Effective mass along ∇z from the ground state's density, in a tetragonal lattice with space group P4₂/n

In the infinite continuum, H = −∇² + (∇²√ρ)/√ρ has ground state √ρ, where

ρ = 1 − 0.9 C₁ − 0.2 C₂
C₁ = cos x cos y cos z
C₂ = sin(2x + y) sin z + sin(x − 2y) sin z

The coordinates are the phases of the reciprocal basis vectors, in which ∇² = ∂x² + ∂y² + 1.5∂z². For small k along ∇z the lowest band is φ|k|². Bound φ = m/m*, which is also a mean-field condensate's superfluid fraction at this density.

Bounds are rounded outwards (lower ones down, upper ones up). Percentages come from the printed numbers.

For periodic u, the state √ρ exp(iκ(z + u)) has energy κ²J, where J = ⟨ρ|∇(z + u)|²⟩ is a mean over the cell. The best u is exact to order κ², so φ = min J/1.5. Subdividing the cell proves 0.09 ≤ ρ ≤ 1.91, so φ ≥ 0.09. By Cauchy–Schwarz, any conserved current also gives a lower bound. A uniform one gives φ ≥ 1/⟨1/ρ⟩ ≥ 0.82, and straight streamlines (Leggett) the mean of each line's harmonic mean, φ ≥ 0.85. At fixed z, ρ averages to 1, so no u(z) improves on φ ≤ 1.

Any u has a residual r = ∇·ρ∇(z + u), and correcting it would lower J by exactly ⟨r (−∇·ρ∇)⁻¹ r⟩. Replacing ρ there by its extremes puts the minimum between J − R/0.09 and J − R/1.91, where R = ⟨r (−∇²)⁻¹ r⟩. These 15 waves are needed, with −∇²f = tf:

wave | t | mean square
f₁ = cos x cos y sin z | 3.5 | 1/8
f₂ = sin(2x + y) cos z + sin(x − 2y) cos z | 6.5 | 1/2
f₃ = sin x − sin y | 1 | 1
f₄ = sin(2x − y) + sin(x + 2y) | 5 | 1
f₅ = sin 2z | 6 | 1/2
f₆ = sin x cos 2z − sin y cos 2z | 7 | 1/2
f₇ = sin 3x − sin 3y | 9 | 1
f₈ = cos 2x sin 2z + cos 2y sin 2z | 10 | 1/2
f₉ = sin(2x − y) cos 2z + sin(x + 2y) cos 2z | 11 | 1/2
f₁₀ = sin(3x + 2y) + sin(2x − 3y) | 13 | 1
f₁₁ = cos 2x cos 2y sin 2z | 14 | 1/8
f₁₂ = sin 3x cos 2z − sin 3y cos 2z | 15 | 1/2
f₁₃ = cos(3x − y) sin 2z − cos(x + 3y) sin 2z | 16 | 1/2
f₁₄ = sin(3x + 2y) cos 2z + sin(2x − 3y) cos 2z | 19 | 1/2
f₁₅ = cos(4x + 2y) sin 2z + cos(2x − 4y) sin 2z | 26 | 1/2

∇z·∇C₁ = −1.5 f₁ and ∇z·∇C₂ = 1.5 f₂. So u = 0 has r = 1.35 f₁ − 0.3 f₂ and R = 1.35²×(1/8)/3.5 + 0.3²×(1/2)/6.5 ≈ 0.07201, giving 0.466 ≤ φ ≤ 0.975, which gains nothing from below. Next vary u in f₁ and f₂.

−∇·(C₁∇f₁) = (3/8) f₅ + (5/8) f₈ + (7/8) f₁₁
−∇·(C₂∇f₁) = −(1/8) f₃ + (1/8) f₄ − (1/4) f₆ + (3/8) f₇ − (1/2) f₉ + (5/8) f₁₀ − (3/4) f₁₂ − f₁₄
−∇·(C₁∇f₂) = (1/4) f₃ + (1/2) f₄ + (5/8) f₆ + (3/4) f₇ + (7/8) f₉ + f₁₀ + (9/8) f₁₂ + (11/8) f₁₄
−∇·(C₂∇f₂) = (3/2) f₅ − 4 f₁₃ − (13/4) f₁₅

With coefficients c₁ and c₂, J = 1.5 − 0.3375 c₁ + 0.3 c₂ + 0.4375 c₁² + 3.25 c₂². Near its minimum, u = 0.39 f₁ − 0.05 f₂ has J ≈ 1.4280 and
r = −0.015 f₁ + 0.025 f₂ − 0.021 f₃ − 0.01275 f₄ + 0.116625 f₅ − 0.047625 f₆ − 0.0045 f₇ + 0.219375 f₈ − 0.078375 f₉ + 0.00375 f₁₀ + 0.307125 f₁₁ − 0.109125 f₁₂ + 0.04 f₁₃ − 0.139875 f₁₄ + 0.0325 f₁₅.
Then R ≈ 0.00634 (its largest parts being 38% from f₈, 18% from f₅ and 13% from f₁₁), so 0.905 ≤ φ ≤ 0.950. The best u has the symmetry of ∇z·∇ρ, and all such waves up to a cutoff give:

symmetrized waves in u | J/1.5 ≤ | φ ≥ | φ ≤ | width/(1 − φ) | time
9 with t ≤ 6.5 | 0.951 | 0.915 | 0.950 | 65% | 1 ms
21 with t ≤ 13 | 0.949 | 0.930 | 0.949 | 35% | 1 ms
47 with t ≤ 23 | 0.9471 | 0.9429 | 0.9469 | 7.5% | 6 ms
104 with t ≤ 38.5 | 0.94658 | 0.94575 | 0.94654 | 1.5% | 3 ms
230 with t ≤ 65 | 0.94646 | 0.94629 | 0.94645 | 0.30% | 13 ms
476 with t ≤ 106 | 0.946431 | 0.946400 | 0.946429 | 0.054% | 33 ms

So 1.056603 ≤ m*/m ≤ 1.056636. Second order in ρ − 1 gives 1 − 0.07201/1.5, which is provably too high, by about 10% of 1 − φ. Along ∇x, φ lies in [0.9600, 0.9602], so that direction is lighter.

Changing the modulation gives:

ρ | second order | certified φ
1 − 0.45 C₁ − 0.1 C₂ | 0.9880 | [0.9877, 0.9878]
1 − 0.2 C₂ | 0.9954 | [0.9953, 0.9954]
1 − 0.9 C₁ | 0.9566 | [0.9524, 0.9525]